Adding strictly correlated dipoles to 6 sites of a triangular lattice

A finite lattice model has any number of dipoles, at most one per site. Along two unit vectors at 60°, the sites are A (0,0), B (1,0), C (6,0), D (4,1), E (5,1), F (6,1):

  A B         C
           D E F

The dipolar pair energy 200/r³ is rounded to w = 200, 38, 25, 4, 2, 2, 1, 1, 1 at squared distances r² = 1, 3, 4, 13, 21, 25, 31, 36, 43. For 0 ≤ x ≤ 0.9 the mean occupations are ρ = A 0.1 + x, B 0.6, C x, D 0.45, E 0.65, F 0.8. A plan is a mixture of configurations (lists of occupied sites) with these means, and V(x) is the least mean repulsion of any plan.

The pair energies are
    B C  D   E   F
A 200 1  2   1   1
B     2  4   2   1
C       38 200 200
D          200  25
E              200

Lower bounds. For a potential u on the sites, let c be the least of repulsion minus summed u over the 64 configurations. Averaging over a plan gives V(x) ≥ c + Σ u_i ρ_i(x), a line of slope u_A + u_C. Each u below is optimal at the stated x, and a configuration that attains c is in brackets.
1. At x = 0, u = (3, 5, 202, 203, 376, 201) has c = 202 − 581 = −379 (ACE) and Σuρ = 499.85 + 205x, so V ≥ 120.85 + 205x.
2. At x = 0.9, u = (204, 207, 403, 231, 565, 402) has c = 474 − 1447 = −973 (ABCDF) and Σuρ = 937.4 + 607x, so V ≥ −35.6 + 607x.
3. Lines 1 and 2 cross at x ≈ 0.39, where u = (202, 204, 239, 228, 401, 238) has c = 406 − 1046 = −640 (ABCE) and Σuρ = 696.25 + 441x, so V ≥ 56.25 + 441x.
4. Lines 1 and 3 cross at x ≈ 0.27, where u = (4, 6, 239, 228, 401, 238) has c = 267 − 709 = −442 (ACDF) and Σuρ = 557.65 + 243x, so V ≥ 115.65 + 243x.
5. Lines 2 and 3 cross at x ≈ 0.55, where u = (202, 205, 402, 229, 564, 401) has c = 406 − 1373 = −967 (ABCE) and Σuρ = 933.65 + 604x, so V ≥ −33.35 + 604x.
6. Lines 1 and 4 cross at x ≈ 0.14, where u = (3, 5, 226, 227, 400, 225) has c = 202 − 629 = −427 (ACE) and Σuρ = 545.45 + 229x, so V ≥ 118.45 + 229x.
7. Lines 3 and 5 cross at x ≈ 0.55, where u = (202, 205, 240, 229, 402, 239) has c = 406 − 1049 = −643 (ABCE) and Σuρ = 698.75 + 442x, so V ≥ 55.75 + 442x.
8. Lines 2 and 5 cross at x = 0.75, where u = (203, 206, 403, 230, 565, 402) has c = 808 − 1779 = −971 (ABCEF) and Σuρ = 936.25 + 606x, so V ≥ −34.75 + 606x.

Upper bounds. At both ends, and wherever the highest line changes, a plan attains it:
x = 0: 0.45 BEF + 0.3 DF + 0.1 ADE + 0.1 BE + 0.05 BDF costs 0.45·203 + 0.3·25 + 0.1·203 + 0.1·2 + 0.05·30 = 120.85.
Lines 1 and 6, x = 2.4/24 = 0.1: 0.45 BEF + 0.2 DF + 0.1 ADE + 0.1 ADF + 0.1 BCE + 0.05 BDF costs 0.45·203 + 0.2·25 + 0.1·203 + 0.1·28 + 0.1·204 + 0.05·30 = 141.35.
Lines 6 and 4, x = 2.8/14 = 0.2: 0.35 BEF + 0.3 ADF + 0.2 BCE + 0.1 DEF + 0.05 BDF costs 0.35·203 + 0.3·28 + 0.2·204 + 0.1·425 + 0.05·30 = 164.25.
Lines 4 and 3, x = 59.4/198 = 0.3: 0.35 BEF + 0.2 ADF + 0.2 BCE + 0.1 ACDF + 0.1 ADEF + 0.05 BDF costs 0.35·203 + 0.2·28 + 0.2·204 + 0.1·267 + 0.1·429 + 0.05·30 = 188.55.
Lines 3 and 7, x = 0.5: 0.35 BEF + 0.3 ACDF + 0.2 ABCE + 0.1 ADEF + 0.05 BDF costs 0.35·203 + 0.3·267 + 0.2·406 + 0.1·429 + 0.05·30 = 276.75.
Lines 7 and 5, x = 89.1/162 = 0.55: 0.35 ACDF + 0.3 BEF + 0.2 ABCE + 0.05 ABEF + 0.05 ADEF + 0.05 BDEF costs 0.35·267 + 0.3·203 + 0.2·406 + 0.05·405 + 0.05·429 + 0.05·432 = 298.85.
Lines 5 and 8, x = 1.4/2 = 0.7: 0.35 ACDF + 0.2 ABCE + 0.2 ABEF + 0.15 BCEF + 0.05 ADEF + 0.05 BDEF costs 0.35·267 + 0.2·406 + 0.2·405 + 0.15·605 + 0.05·429 + 0.05·432 = 389.45.
Lines 8 and 2, x = 0.85: 0.35 ACDF + 0.3 ABCEF + 0.2 ABCE + 0.05 ABEF + 0.05 ADEF + 0.05 BDEF costs 0.35·267 + 0.3·808 + 0.2·406 + 0.05·405 + 0.05·429 + 0.05·432 = 480.35.
x = 0.9: 0.35 ABCEF + 0.3 ACDF + 0.2 ABCE + 0.1 ADEF + 0.05 ABCDF costs 0.35·808 + 0.3·267 + 0.2·406 + 0.1·429 + 0.05·474 = 510.7.
Mixing neighbouring plans attains it in between, so V is exact throughout. Its greatest sag below its end-to-end chord is 62.25, and relative to that the largest gap was 44% with 2 lines, 8.4% with 3, 1.4% with 4 or 5 and 0.16% with 6 or 7.

At a kink two potentials are optimal, so their difference stops a combination of counts n from fluctuating:
x | slope | in every optimal plan
0.1 | 205 → 229 | n(CDEF) = 2
0.2 | 229 → 243 | 13n(CF) + n(ABDE) = 15
0.3 | 243 → 441 | n(AB) = 1
0.5 | 441 → 442 | n(BCDEF) = 3
0.55 | 442 → 604 | n(CEF) = 2
0.7 | 604 → 606 | n(ABCDEF) = 4
0.85 | 606 → 607 | n(ABD) = 2
For any bias b between 243 and 441, V(x) − bx is least at x = 0.3. Of the slope's overall rise of 402, the kinks where the total number is sharp carry 14 at x = 0.2 (three dipoles) and 2 at x = 0.7 (four dipoles).